Ising model on the breathing pyrochlore lattice, with J₁, J₂, J₄ and h

The infinite breathing pyrochlore lattice has sites (0,0,0), (2,2,0), (2,0,2), (0,2,2), repeated with periods (5,5,0), (5,0,5) and (0,5,5), with metric R² = x² + y² + z². Each site has a spin σ = ±1, and H = Σ J σᵢσⱼ − Σ h σᵢ, counting each pair once, with couplings labelled by symmetry class.

class | R² | example | pairs per site
1 | 8 | (0,0,0) to (2,2,0) | 3/2
2 | 18 | (−3,−3,0) to (0,0,0) | 3/2
4 | 50 | (0,0,0) to (−5,5,0) | 3

Bound the ground-state energy per site, E₀, for (J₁, J₂, J₄, h) = (3, 1, 1, 15), (−5, 2, 1, 7), (5, −1, −1, 3), (3, 1, 1, 7), (−4, 2, 1, 1) and (5, −1, −1, 11).

With spatial averages M = ⟨σ⟩ and C = ⟨σᵢσⱼ⟩, the energy per site is E = (3/2)J₁C₁ + (3/2)J₂C₂ + 3J₄C₄ − hM. An inequality that holds in every state of a small cluster can be averaged over all the cluster's symmetry images. That makes it a linear constraint on these moments in any configuration, periodic or not. Below, a, b, c, … are the values on a cluster's sites, in order, and brackets give the classes of their pairs. Each step adds a constraint that the last optimum violates, and minimizes E again. The steps were picked from a wider search, with the final certificate known.

For (3, 1, 1, 15), E = −15M + (9/2)C₁ + (3/2)C₂ + 3C₄. Term by term, E ≥ −24 at the moments (M, C₁, C₂, C₄) = (1, −1, −1, −1).
On the pair a (0,0,0), b (2,2,0) [in class 1], L₁ = ⟨(1−a)(1−b)⟩ = 1 − 2M + C₁ ≥ 0. It was −2 at the last optimum; now linear programming gives E ≥ −15 at (1, 1, −1, −1).
On (0,0,0), (−5,5,0) [in class 4], L₂ = ⟨(1−a)(1−b)⟩ = 1 − 2M + C₄ ≥ 0. It was −2; now E ≥ −9 at (1, 1, −1, 1).
On (−3,−3,0), (0,0,0) [in class 2], L₃ = ⟨(1−a)(1−b)⟩ = 1 − 2M + C₂ ≥ 0. It was −2, but (0, −1, −1, −1) still reaches −9.
On the equilateral triangle a (0,0,0), b (2,2,0), c (2,0,2) [all pairs in class 1], ⟨(a+b+c)²⟩ = 3 + 6C₁ ≥ 1, as the sum is odd, so L₄ = 1 + 3C₁ ≥ 0. It was −2; now E ≥ −8 at (1/3, −1/3, −1/3, −1/3).
On the regular tetrahedron a (0,0,0), b (2,2,0), c (2,0,2), d (0,2,2) [all pairs in class 1], ⟨(a+b+c+d−1)²⟩ = 5 − 8M + 12C₁ ≥ 1, so L₅ = 1 − 2M + 3C₁ ≥ 0. It was −2/3; now E ≥ −15/2 at (1/2, 0, 0, 0).
The certificate is E + 15/2 = (9/4)L₁ + 3L₂ + (3/2)L₃ + (3/4)L₅, in which no term is negative. From above, a search of periodic cells suggests σ = −1 only at (2,5,−3), (0,0,0), (5,−3,2), (−3,2,5), with periods (10,0,0), (0,10,0), (0,0,10) (16-site cell). Per cell 12 of 24, 12 of 24 and 24 of 48 pairs are antiparallel, which matches the optimum, so E₀ = −15/2.
Relative to the ordering energy (a uniformly random configuration’s energy minus this one’s), 15/2, the gap went 220%, 100%, 20%, 20%, 6.7%, 0, and dropping one constraint reopens it to 20% (L₁), 60% (L₂), 20% (L₃) or 6.7% (L₅). For general couplings the multipliers are (3h − 3J₁ − 9J₂ − 18J₄)/4 on L₁, 3J₄ on L₂, 3J₂/2 on L₃ and (3J₁ + 3J₂ + 6J₄ − h)/4 on L₅. Varying J₄ alone, the proof holds for 1/2 ≤ J₄ ≤ 3/2. Below 1/2 the structure is beaten by σ = +1 everywhere, with moments (1, 1, 1, 1).

For (−5, 2, 1, 7), E = −7M − (15/2)C₁ + 3C₂ + 3C₄. With L₁ to L₅, E ≥ −27/2 at (0, 1, −1, −1).
On (−3,0,−3), (−3,−3,0), (0,0,0) [all pairs in class 2], (a+b+c)² ≥ 1 gives L₆ = 1 + 3C₂ ≥ 0. It was −2; now E ≥ −71/6 at (1/3, 1, −1/3, −1/3).
On the regular tetrahedron a (0,−3,−3), b (−3,0,−3), c (−3,−3,0), d (0,0,0) [all pairs in class 2], ⟨(a+b+c+d−1)²⟩ = 5 − 8M + 12C₂ ≥ 1, so L₇ = 1 − 2M + 3C₂ ≥ 0. It was −2/3; now E ≥ −23/2 at (0, 1, −1/3, −1).
On a (−5,−3,2), b (−3,−3,0), c (0,0,0), d (0,2,2) [ab, cd in class 1; bc in 2; da in 4], one of a = b, b = c, c = d, d ≠ a must fail. Their failure rates obey 2(1 − C₁)/2 + (1 − C₂)/2 + (1 + C₄)/2 ≥ 1, or L₈ = 2 − 2C₁ − C₂ + C₄ ≥ 0. It was −2/3; now E ≥ −11 at (1/2, 1, 0, 0).
The certificate is E + 11 = (9/4)L₂ + (5/4)L₇ + (3/4)L₈ + 6(1 − C₁). Take σ = −1 only at (0,0,0), (2,2,0), (2,0,2), (0,2,2), with periods (10,0,0), (0,10,0), (0,0,10) (16-site cell). Per cell 0 of 24, 12 of 24 and 24 of 48 pairs are antiparallel, which matches the optimum, so E₀ = −11.
Relative to the ordering energy, 11, the gap went 23%, 7.6%, 4.5%, 0, and dropping one constraint reopens it to 7.6% (L₇) or 4.5% (L₈). Dropping just L₂ costs nothing. For general couplings the multipliers are (3h − 3J₂ − 6J₄)/4 on L₂, (3J₂ + 6J₄ − h)/4 on L₇, (3J₂ + 18J₄ − 3h)/4 on L₈ and (3h − 3J₁ − 3J₂ − 18J₄)/2 on (1 − C₁). Varying h alone, the proof holds for 4 ≤ h ≤ 8. Below 4 the structure is beaten by σ = −1 only where y ≡ 0 mod 2 (8-site cell), with moments (0, 1, −1/3, −1/3).

For (5, −1, −1, 3), E = −3M + (15/2)C₁ − (3/2)C₂ − 3C₄. With L₁ to L₈, E ≥ −7 at (0, −1/3, 1, 1).
On a (−5,2,−3), b (−5,5,0), c (0,0,0), d (0,2,2) [cd in 1; ab in 2; bc, da in 4], one of a = b, b = c, c ≠ d, d = a must fail. Their failure rates obey (1 − C₂)/2 + 2(1 − C₄)/2 + (1 + C₁)/2 ≥ 1, or L₉ = 2 + C₁ − C₂ − 2C₄ ≥ 0. It was −4/3; now E ≥ −5 at (0, −1/3, 1, 1/3).
The certificate is E + 5 = (1/2)L₄ + (3/2)L₅ + (3/2)L₉. Take σ = −1 only where x ≡ 2 mod 5 (4-site cell). Per cell 4 of 6, 4 of 6 and 0 of 12 pairs are antiparallel, and the moments are (0, −1/3, −1/3, 1), so E₀ = −5.
Relative to the ordering energy, 5, the gap went 40%, 0, and dropping one constraint reopens it to 20% (L₄), 20% (L₅) or 40% (L₉).

For (3, 1, 1, 7), E = −7M + (9/2)C₁ + (3/2)C₂ + 3C₄. With L₁ to L₉, E ≥ −5 at (0, −1/3, −1/3, −1).
On (0,0,0), (−5,5,0), (−5,0,5) [all pairs in class 4], (a+b+c)² ≥ 1 gives L₁₀ = 1 + 3C₄ ≥ 0. It was −2; now E ≥ −4 at (1/3, −1/9, −1/9, −1/3).
The certificate is E + 4 = (3/2)L₂ + (3/2)L₅ + (1/2)L₇ + (1/2)L₁₀. Take σ = −1 only at (2,0,−8), (5,2,−3), (7,−3,0), (0,0,0), (−8,2,0), (12,2,0), (5,5,0), (0,−8,2), (0,2,2), (−3,5,2), (−3,0,7), (0,0,10), with periods (5,5,10), (−5,10,5), (10,10,−10) (36-site cell). Per cell 30 of 54, 30 of 54 and 72 of 108 pairs are antiparallel, which matches the optimum, so E₀ = −4.
Relative to the ordering energy, 4, the gap went 25%, 0, and dropping one constraint reopens it to 13% (L₂), 25% (L₅), 8.3% (L₇) or 25% (L₁₀). As M = 1/3 − (1/2)L₂ + (1/6)L₁₀, any configuration within ε of E₀ has 1/3 − (1/3)ε ≤ M ≤ 1/3 + (1/3)ε.

For (−4, 2, 1, 1), E = −M − 6C₁ + 3C₂ + 3C₄. With L₁ to L₁₀, E ≥ −8 at (0, 1, −1/3, −1/3).
The certificate is E + 8 = (1/2)L₆ + (1/2)L₇ + L₁₀ + 6(1 − C₁). Take σ = −1 only where y ≡ 0 mod 2 (8-site cell). Per cell 0 of 12, 8 of 12 and 16 of 24 pairs are antiparallel, which matches the optimum, so E₀ = −8.
Relative to the ordering energy, 8, dropping one constraint reopens the gap to 13% (L₆) or 4.2% (L₇). Dropping just L₁₀ costs nothing. The simpler choice of σ = +1 everywhere has moments (1, 1, 1, 1), so the certificate's nonzero terms are L₆ = 4, L₇ = 2 and L₁₀ = 4, and it lies (1/2)·4 + (1/2)·2 + 4 = 7 above the lower bound.

For (5, −1, −1, 11), E = −11M + (15/2)C₁ − (3/2)C₂ − 3C₄. With L₁ to L₁₀, E ≥ −17/2 at (1/2, 0, 1, 1/2).
The certificate is E + 17/2 = (21/4)L₁ + (1/4)L₅ + (3/2)L₉. Take σ = −1 only where x + z ≡ 4 mod 5 (4-site cell). Per cell 3 of 6, 3 of 6 and 0 of 12 pairs are antiparallel, and the moments are (1/2, 0, 0, 1), so E₀ = −17/2.
Relative to the ordering energy, 17/2, dropping one constraint reopens the gap to 31% (L₁), 2.0% (L₅) or 18% (L₉).

The searches whose results were kept took 0.8 s.